Proving Temple's hypothesis for ¹A₁, ³A₁ and ³B₂ in HeH₃³⁺ (triangle with a tail, R = 1.5 bohr)

Two electrons move in the continuum around fixed nuclei: H(1), H(2) and H(3) form an equilateral triangle of side R, and He is a distance R beyond H(3), on the line from the triangle's centre, where R = 1.5. In atomic units Ĥ = h₁ + h₂ + 1/r₁₂, with h = −∇²/2 − 1/r_H(1) − 1/r_H(2) − 1/r_H(3) − 2/r_He. Energies omit the nuclear repulsion, 3·1/1.5 + 2/1.5 + 2·2/2.898 ≈ 4.714. The point group is C2v, with H(1) at (0, 0.75, −1.38), H(2) at (0, −0.75, −1.38), H(3) at (0, 0, −0.08) and He at (0, 0, 1.42). In each of the sectors ¹A₁ (totally symmetric), ³A₁ and ³B₂ (transforming like y), the levels are E₀ ≤ E₁ ≤ …, with each multiplet counted once. How much repulsion must a bound on E₁ keep for Temple's inequality to bound E₀?

Bounds are rounded outwards (lower ones and ρ down, upper ones up). Gaps and widths come from the printed numbers, and the gaps are rounded up.

For a normalized ψ of K symmetrized correlated Gaussians, λ = ⟨Ĥ⟩ is an upper bound and r = (Ĥ − λ)ψ is the residual. If λ < ρ ≤ E₁, then (Ĥ − E₀)(Ĥ − ρ) ≥ 0, which gives Temple's E₀ ≥ λ − ‖r‖²/(ρ − λ). Even with half its kinetic energy, h is certified to stay above −6.1. So with T the electrons' kinetic energy and any s > 0, Ĥ + c ≥ (T + s)/2 for c = 12.2 + s/2. Dividing the product by Ĥ + c discounts the residual's short wavelengths, and gives the weighted bound E₀ ≥ λ − μ(ρ + c)/(ρ − λ) for a certified μ ≥ 2⟨r|(T + s)⁻¹|r⟩. Both norms are rounded up far enough to cover the rounding of λ.

The states of h below −0.64 are counted by the eigenvalues above 1 of its Birman–Schwinger kernel. Expanding that in 2024 Sturmians, with a bound on the rest, shows that eigenvalue number 28 is at most 0.966, so there are only 27: 12×a₁ + 6×b₂ + 6×b₁ + 3×a₂. Gaussian orbitals |i⟩ approximate those, and 2×b₂ + 2×b₁ + 3×a₁ more, marked °, allow for correlation. Bounds on their residuals prove h ≥ Σ eᵢ|i⟩⟨i| − 0.64(1 − P), where P projects on all 34. These are the main ones used below, with their radius about the centre of charge, their mean inverse distance from each kind of centre (which shows where they sit) and their e:

orbital | √⟨r²⟩ | ⟨1/r_H(1)⟩ | ⟨1/r_H(3)⟩ | ⟨1/r_He⟩ | e
1a₁ | 1.44 | 0.42 | 0.88 | 1.75 | −3.464
2a₁ | 1.49 | 0.86 | 0.99 | 0.76 | −2.811
1b₂ | 1.90 | 0.73 | 0.65 | 0.45 | −1.921
3a₁ | 1.88 | 0.75 | 0.92 | 0.65 | −1.907
2b₂ | 2.3 | 0.53 | 0.51 | 0.57 | −1.460
4a₁ | 2.7 | 0.36 | 0.47 | 0.53 | −1.406
5a₁ | 3.2 | 0.38 | 0.42 | 0.46 | −1.209
3b₂ | 3.8 | 0.34 | 0.36 | 0.30 | −0.983
7a₁ | 3.7 | 0.39 | 0.42 | 0.35 | −0.965
4b₂ | 3.4 | 0.38 | 0.36 | 0.39 | −0.877
5b₂ | 4.6 | 0.29 | 0.28 | 0.29 | −0.778
13a₁° | 3.1 | 0.59 | 0.93 | 0.77 | −0.475
14a₁° | 2.8 | 0.56 | 1.00 | 0.87 | −0.349
8b₂° | 3.2 | 0.87 | 0.51 | 0.48 | −0.298

Without repulsion a configuration has its bare energy, the sum of its e. A state with an electron outside P is only known to lie above −3.464 − 0.64 = −4.104, a ceiling on every bound from these orbitals. Bazley's projection restores part of the repulsion: by Cauchy–Schwarz, 1/r₁₂ is at least the operator that is (Q r₁₂ Q)⁻¹ on a set Q of configurations and 0 elsewhere, so that replacement lowers every level. A bound is set either by an eigenvalue of the matrix inside Q or by something left outside. Q starts from the lowest two configurations. Each later step adds the lowest one outside if that holds the bound down, and otherwise the one that gains most at that step. The first few give a certificate: with their bare energies D on a diagonal and a rounded matrix M ≥ Q r₁₂ Q, completing squares in D + M⁻¹ − x leaves as many negative ones as there are eigenvalues below x. That is done with the exact M⁻¹ and shown rounded, without terms under 0.0005, and rounding M and x can leave it a little below the table's row for the same configurations. The conclusions use each table's last row, and not these short certificates. Each table also shows how far below λ the two bounds on E₀ fall with that ρ, rounded up.

¹A₁ has 15·16/2 (a₁⊗a₁) + 8·9/2 (b₂⊗b₂) + 8·9/2 (b₁⊗b₁) + 3·4/2 (a₂⊗a₂) = 198 configurations. With K = 256 (57 s), λ = −6.0535127, ‖r‖² = 0.0730, s = 2, c = 13.2 and μ = 5.74×10⁻⁶.

added to Q | its bare energy | ρ set by | ρ | ρ − λ | Temple gap | weighted gap
nothing |  | 1a₁ 2a₁ | −6.275 | −0.2214873 | no bound | no bound
(1a₁)² | −3.464 − 3.464 = −6.928 | Q's matrix | −6.144 | −0.0904873 | no bound | no bound
1a₁ 2a₁ | −3.464 − 2.811 = −6.275 | Q's matrix | −5.639 | 0.4145127 | 0.177 | 0.0001048
1a₁ 3a₁ | −3.464 − 1.907 = −5.371 | (2a₁)² | −5.622 | 0.4315127 | 0.170 | 0.0001009
(2a₁)² | −2.811 − 2.811 = −5.622 | Q's matrix | −5.618 | 0.4355127 | 0.168 | 0.0001000
1a₁ 5a₁ | −3.464 − 1.209 = −4.673 | Q's matrix | −5.613 | 0.4405127 | 0.166 | 0.0000989
2a₁ 4a₁ | −2.811 − 1.406 = −4.217 | Q's matrix | −5.609 | 0.4445127 | 0.165 | 0.0000981
all 198 |  | Q's matrix | −5.562 | 0.4915127 | 0.149 | 0.0000892

In this order it takes two configurations to lift ρ above λ. For the first three, with x = −5.619:

rows of M | rows of M⁻¹, to four decimals | diagonal of D + M⁻¹ − x
1.275  −0.372  0.091 | 0.8338  0.1741  0.0178 | −0.4752
−0.372  1.850  −0.668 | 0.1741  0.6411  0.1815 | −0.0149
0.091  −0.668  2.272 | 0.0178  0.1815  0.4928 | 0.7408

The quadratic form is about 0.741(v₃ + 0.024v₁ + 0.245v₂)² − 0.476(v₁ − 0.357v₂)² + 0.0012v₂². Outside Q nothing is below (2a₁)² at −5.622, so E₁ ≥ −5.622.

³A₁ has 15·14/2 (a₁⊗a₁) + 8·7/2 (b₂⊗b₂) + 8·7/2 (b₁⊗b₁) + 3·2/2 (a₂⊗a₂) = 164 configurations. With K = 256 (43 s), λ = −5.8094039, ‖r‖² = 0.0536, s = 2, c = 13.2 and μ = 4.17×10⁻⁶.

added to Q | its bare energy | ρ set by | ρ | ρ − λ | Temple gap | weighted gap
nothing |  | 1a₁ 3a₁ | −5.371 | 0.4384039 | 0.123 | 0.0000745
1a₁ 2a₁ | −3.464 − 2.811 = −6.275 | 1a₁ 3a₁ | −5.371 | 0.4384039 | 0.123 | 0.0000745
1a₁ 3a₁ | −3.464 − 1.907 = −5.371 | Q's matrix | −4.933 | 0.8764039 | 0.0612 | 0.0000394
1a₁ 7a₁ | −3.464 − 0.965 = −4.429 | Q's matrix | −4.923 | 0.8864039 | 0.0605 | 0.0000390
1a₁ 13a₁° | −3.464 − 0.475 = −3.939 | Q's matrix | −4.915 | 0.8944039 | 0.0600 | 0.0000387
2a₁ 14a₁° | −2.811 − 0.349 = −3.160 | Q's matrix | −4.913 | 0.8964039 | 0.0598 | 0.0000386
2a₁ 5a₁ | −2.811 − 1.209 = −4.020 | Q's matrix | −4.912 | 0.8974039 | 0.0598 | 0.0000386
all 164 |  | Q's matrix | −4.894 | 0.9154039 | 0.0586 | 0.0000379

Dropping the repulsion already gives ρ > λ. For the first three, with x = −4.927:

rows of M | rows of M⁻¹, to four decimals | diagonal of D + M⁻¹ − x
2.36  −0.47  −0.04 | 0.4417  0.0888  0.0157 | −0.9063
−0.47  2.43  −0.52 | 0.0888  0.4409  0.0572 | −0.0031
−0.04  −0.52  4.07 | 0.0157  0.0572  0.2532 | 0.7512

The quadratic form is about −0.906(v₁ − 0.098v₂ − 0.017v₃)² + 0.751(v₃ + 0.078v₂)² + 0.0010v₂². Outside Q nothing is below 1a₁ 4a₁ at −4.870, so E₁ ≥ −4.927, against the table's −4.923.

³B₂ has 15·8 (a₁⊗b₂) + 8·3 (b₁⊗a₂) = 144 configurations. With K = 256 (50 s), λ = −4.953826, ‖r‖² = 0.0694, s = 2, c = 13.2 and μ = 1.20×10⁻⁵.

added to Q | its bare energy | ρ set by | ρ | ρ − λ | Temple gap | weighted gap
nothing |  | 1a₁ 2b₂ | −4.924 | 0.029826 | 2.33 | 0.003330
1a₁ 1b₂ | −3.464 − 1.921 = −5.385 | 1a₁ 2b₂ | −4.924 | 0.029826 | 2.33 | 0.003330
1a₁ 2b₂ | −3.464 − 1.460 = −4.924 | 2a₁ 1b₂ | −4.732 | 0.221826 | 0.313 | 0.000459
2a₁ 1b₂ | −2.811 − 1.921 = −4.732 | Q's matrix | −4.497 | 0.456826 | 0.152 | 0.000229
1a₁ 5b₂ | −3.464 − 0.778 = −4.242 | Q's matrix | −4.490 | 0.463826 | 0.150 | 0.000226
1a₁ 8b₂° | −3.464 − 0.298 = −3.762 | Q's matrix | −4.487 | 0.466826 | 0.149 | 0.000224
2a₁ 4b₂ | −2.811 − 0.877 = −3.688 | Q's matrix | −4.485 | 0.468826 | 0.149 | 0.000224
all 144 |  | Q's matrix | −4.471 | 0.482826 | 0.144 | 0.000217

Dropping the repulsion already gives ρ > λ. For the first three, with x = −4.499:

rows of M | rows of M⁻¹, to four decimals | diagonal of D + M⁻¹ − x
2.52  −0.38  0.15 | 0.4074  0.0617  −0.0211 | −0.4786
−0.38  2.44  −0.20 | 0.0617  0.4221  0.0325 | −0.0029
0.15  −0.20  2.31 | −0.0211  0.0325  0.4371 | 0.2041

The quadratic form is about −0.479(v₁ − 0.129v₂ + 0.044v₃)² + 0.205(v₃ + 0.145v₂)² + 0.0007v₂². Outside Q nothing is below 1a₁ 3b₂ at −4.447, so E₁ ≥ −4.499, against the table's −4.497.

Below, E₀ is enclosed by λ and the smallest gap. Separate Ritz calculations bound E₁ from above. The width of E₀'s enclosure is given relative to the ionization energy (the ion's ground energy, from a separate trial function, less this level's upper bound: −3.462 + 6.053 = 2.591 for ¹A₁, −3.462 + 5.809 = 2.347 for ³A₁, −3.462 + 4.953 = 1.491 for ³B₂).

sector | leading configurations of E₀ → E₁ (uncertified) | E₀ | width | E₁ | E₁ − E₀
¹A₁ | (1a₁)² (76%) → 1a₁ 2a₁ (68%) | [−6.0536019, −6.0535127] | 0.0034% | [−5.562, −5.501] | [0.491, 0.553]
³A₁ | 1a₁ 2a₁ (98%) → 1a₁ 3a₁ (96%) | [−5.8094418, −5.8094039] | 0.0016% | [−4.894, −4.876] | [0.915, 0.934]
³B₂ | 1a₁ 1b₂ (96%) → 1a₁ 2b₂ (90%) | [−4.954043, −4.953826] | 0.015% | [−4.471, −4.449] | [0.482, 0.506]

The second Ritz value of ψ's Gaussians, −4.872 in ³A₁, is above E₁ and would be a false ρ. The lowest triplet is ³A₁, as the same methods give ³B₂ ≥ −4.954043, ³B₁ ≥ −4.756 and ³A₂ ≥ −4.229.